Mean-field theory and entanglement in a compass model in a field on a bow tie

Each site has a spin ½ with Pauli matrices X, Y, Z, and a string is a product of these. Is the lowest energy of a product of single-site states also a lower bound on the lowest eigenvalue E₀?
  (a) H = −2Z₁Z₂ − 2X₁X₃ − 2Y₂Y₃ − 2Z₃Z₄ − 2X₃X₅ − 2Y₄Y₅ − Z₁ − Z₂ − Z₃ − Z₄ − Z₅
  (b) H = −2Z₁Z₂ − 2X₁X₃ − 2Y₂Y₃ − 2Z₃Z₄ − 2Z₃Z₅ − 2X₄X₅ − Z₁ − Z₂ − 2Z₃ − Z₄ − Z₅

Bounds are rounded outwards (lower ones down, upper ones up). Percentages come from the rounded numbers as printed.

(a) Such a product, with Bloch vectors (xᵢ, yᵢ, zᵢ), has the energy E = −2z₁z₂ − 2x₁x₃ − 2y₂y₃ − 2z₃z₄ − 2x₃x₅ − 2y₄y₅ − z₁ − z₂ − z₃ − z₄ − z₅. Each vector has length at most 1, so with one Lagrange multiplier for each site,
  L = 4(x₁² + z₁²) + 3(y₂² + z₂²) + 4(x₃² + y₃² + z₃²) + 3(y₄² + z₄²) + 2(x₅² + y₅² + z₅²) ≤ 16,
and completing the squares gives
  2E + L + 13/4 = 2(−x₃ + x₅)² + 2(−x₁ + x₃)² + 2x₁² + 2(−y₄ + y₅)² + y₄² + (−y₂ + 2y₃)² + 2y₂² + (1/2)(2z₅ − 1)² + (1/3)(−2z₁ + 3z₂ − 1)² + (1/24)(8z₁ − 5)² + (1/3)(−2z₃ + 3z₄ − 1)² + (1/24)(8z₃ − 5)².
So every product of single-site states, and every mixture of them, has E ≥ −(16 + 13/4)/2 = −77/8 = −9.625.

Now allow entanglement, and start from the state with Z₁ = Z₂ = Z₃ = Z₄ = Z₅ = 1. With c = cos θ and s = sin θ, U = exp(iθG/2) has U†PU = cP + i·sPG if P anticommutes with G. Apply U in turn for
  G = X₄Y₅, c₁ = 15/17, s₁ = 8/17
  G = Y₃X₅, c₂ = 12/13, s₂ = −5/13
  G = Y₁X₃, c₃ = 12/13, s₃ = −5/13
  G = X₂Y₃, c₄ = 24/25, s₄ = 7/25
Only products of the fixed strings have nonzero means in the starting state, so ⟨Z₁Z₂⟩ = c₃c₄ = 288/325, ⟨X₁X₃⟩ = −s₃c₄ = 24/65, ⟨Y₂Y₃⟩ = s₄ = 7/25, ⟨Z₃Z₄⟩ = c₁c₂c₃c₄ = 10368/14365, ⟨X₃X₅⟩ = −s₂c₄ = 24/65, ⟨Y₄Y₅⟩ = s₁c₂ = 96/221, ⟨Z₁⟩ = c₃ = 12/13, ⟨Z₂⟩ = c₄ = 24/25, ⟨Z₃⟩ = c₂c₃c₄ = 3456/4225, ⟨Z₄⟩ = c₁ = 15/17, ⟨Z₅⟩ = c₁c₂ = 180/221. This gives ⟨H⟩ = −2·(288/325) − 2·(24/65) − 2·(7/25) − 2·(10368/14365) − 2·(24/65) − 2·(96/221) − 12/13 − 24/25 − 3456/4225 − 15/17 − 180/221 ≤ −10.5194. That is 9.3% deeper than the bound on products. So mean-field theory gives no lower bound, and every ground state is entangled.

On any set of mutually anticommuting strings P, Σ⟨P⟩² ≤ 1, because the operator Σ⟨P⟩P has the mean Σ⟨P⟩² and squares to that same number. These inequalities can be added with weights. The weighted sets
  2 × {X₁X₃, Z₁}
  4 × {Z₁Z₂, X₁X₃, Y₂Y₃}
  1 × {X₁X₃, Y₂Y₃, Z₃}
  2 × {Y₂Y₃, Z₂}
  1 × {Y₂Y₃, X₃X₅, Z₃}
  4 × {Z₃Z₄, X₃X₅, Y₄Y₅}
  2 × {X₃X₅, Y₄Y₅, Z₅}
  2 × {Y₄Y₅, Z₄}
add up to 4⟨Z₁Z₂⟩² + 7⟨X₁X₃⟩² + 8⟨Y₂Y₃⟩² + 4⟨Z₃Z₄⟩² + 7⟨X₃X₅⟩² + 8⟨Y₄Y₅⟩² + 2⟨Z₁⟩² + 2⟨Z₂⟩² + 2⟨Z₃⟩² + 2⟨Z₄⟩² + 2⟨Z₅⟩² ≤ 18. By Cauchy–Schwarz, with each squared coupling divided by its coefficient in that sum,
  ⟨H⟩² ≤ 18·(4/4 + 4/7 + 4/8 + 4/4 + 4/7 + 4/8 + 1/2 + 1/2 + 1/2 + 1/2 + 1/2) = 837/7,
so all states have ⟨H⟩ ≥ −10.9349.

Hence −10.9349 ≤ E₀ ≤ −10.5194, a gap of 3.9% of the trial energy's depth below the spectrum's mean (at 0). Numerically (uncertified) E₀ ≈ −10.5725, so the lower bound has 87% of the slack.

(b) Here E = −2z₁z₂ − 2x₁x₃ − 2y₂y₃ − 2z₃z₄ − 2z₃z₅ − 2x₄x₅ − z₁ − z₂ − 2z₃ − z₄ − z₅. With
  L = 3(x₁² + z₁²) + 3(y₂² + z₂²) + 6(x₃² + y₃² + z₃²) + 3(x₄² + z₄²) + 3(x₅² + z₅²) ≤ 18,
we have
  2E + L + 6 = (1/3)(3x₁ − 2x₃)² + (14/3)x₃² + (1/3)(3x₄ − 2x₅)² + (5/3)x₅² + (1/3)(3y₂ − 2y₃)² + (14/3)y₃² + (1/3)(3z₁ − 2z₂ − 1)² + (5/3)(z₂ − 1)² + (1/3)(−2z₃ + 3z₄ − 1)² + (1/3)(−2z₃ + 3z₅ − 1)² + (10/3)(z₃ − 1)².
So every product of single-site states has E ≥ −(18 + 6)/2 = −12.

Now allow entanglement, and start from the state with Z₁ = Z₂ = Z₃ = Z₄ = Z₅ = 1. Apply U in turn for
  G = Z₃X₄Y₅, c₁ = 24/25, s₁ = −7/25
  G = Y₁X₃, c₂ = 40/41, s₂ = −9/41
  G = Y₂X₃, c₃ = 40/41, s₃ = 9/41
Then ⟨Z₁Z₂⟩ = ⟨Z₃⟩ = c₂c₃ = 1600/1681, ⟨X₁X₃⟩ = −s₂ = 9/41, ⟨Y₂Y₃⟩ = c₂s₃ = 360/1681, ⟨Z₃Z₄⟩ = ⟨Z₃Z₅⟩ = c₁c₂c₃ = 1536/1681, ⟨X₄X₅⟩ = −s₁ = 7/25, ⟨Z₁⟩ = c₂ = 40/41, ⟨Z₂⟩ = c₃ = 40/41, ⟨Z₄⟩ = ⟨Z₅⟩ = c₁ = 24/25. This gives ⟨H⟩ = −2·(1600/1681) − 2·(9/41) − 2·(360/1681) − 2·(1536/1681) − 2·(1536/1681) − 2·(7/25) − 40/41 − 40/41 − 2·(1600/1681) − 24/25 − 24/25 ≤ −12.7607. That is 6.3% deeper than the bound on products, so the ground state is entangled.

The weighted sets
  1 × {X₁X₃, Z₁}
  2 × {Z₁Z₂, X₁X₃, Y₂Y₃}
  2 × {X₁X₃, Y₂Y₃, Z₃}
  1 × {Y₂Y₃, Z₂}
  1 × {X₁X₃, Y₂Y₃, Z₃Z₄}
  1 × {Z₃Z₄, X₄X₅}
  1 × {X₄X₅, Z₄}
  1 × {X₄X₅, Z₅}
  2 × {Z₃Z₅, X₄X₅}
add up to 2⟨Z₁Z₂⟩² + 6⟨X₁X₃⟩² + 6⟨Y₂Y₃⟩² + 2⟨Z₃Z₄⟩² + 2⟨Z₃Z₅⟩² + 5⟨X₄X₅⟩² + ⟨Z₁⟩² + ⟨Z₂⟩² + 2⟨Z₃⟩² + ⟨Z₄⟩² + ⟨Z₅⟩² ≤ 12. By Cauchy–Schwarz,
  ⟨H⟩² ≤ 12·(4/2 + 4/6 + 4/6 + 4/2 + 4/2 + 4/5 + 1 + 1 + 4/2 + 1 + 1) = 848/5,
so all states have ⟨H⟩ ≥ −13.0231.

Hence −13.0231 ≤ E₀ ≤ −12.7607, a gap of 2.1% of the trial energy's depth below the spectrum's mean (at 0). Numerically E₀ ≈ −12.7787, so the lower bound has 93% of the slack.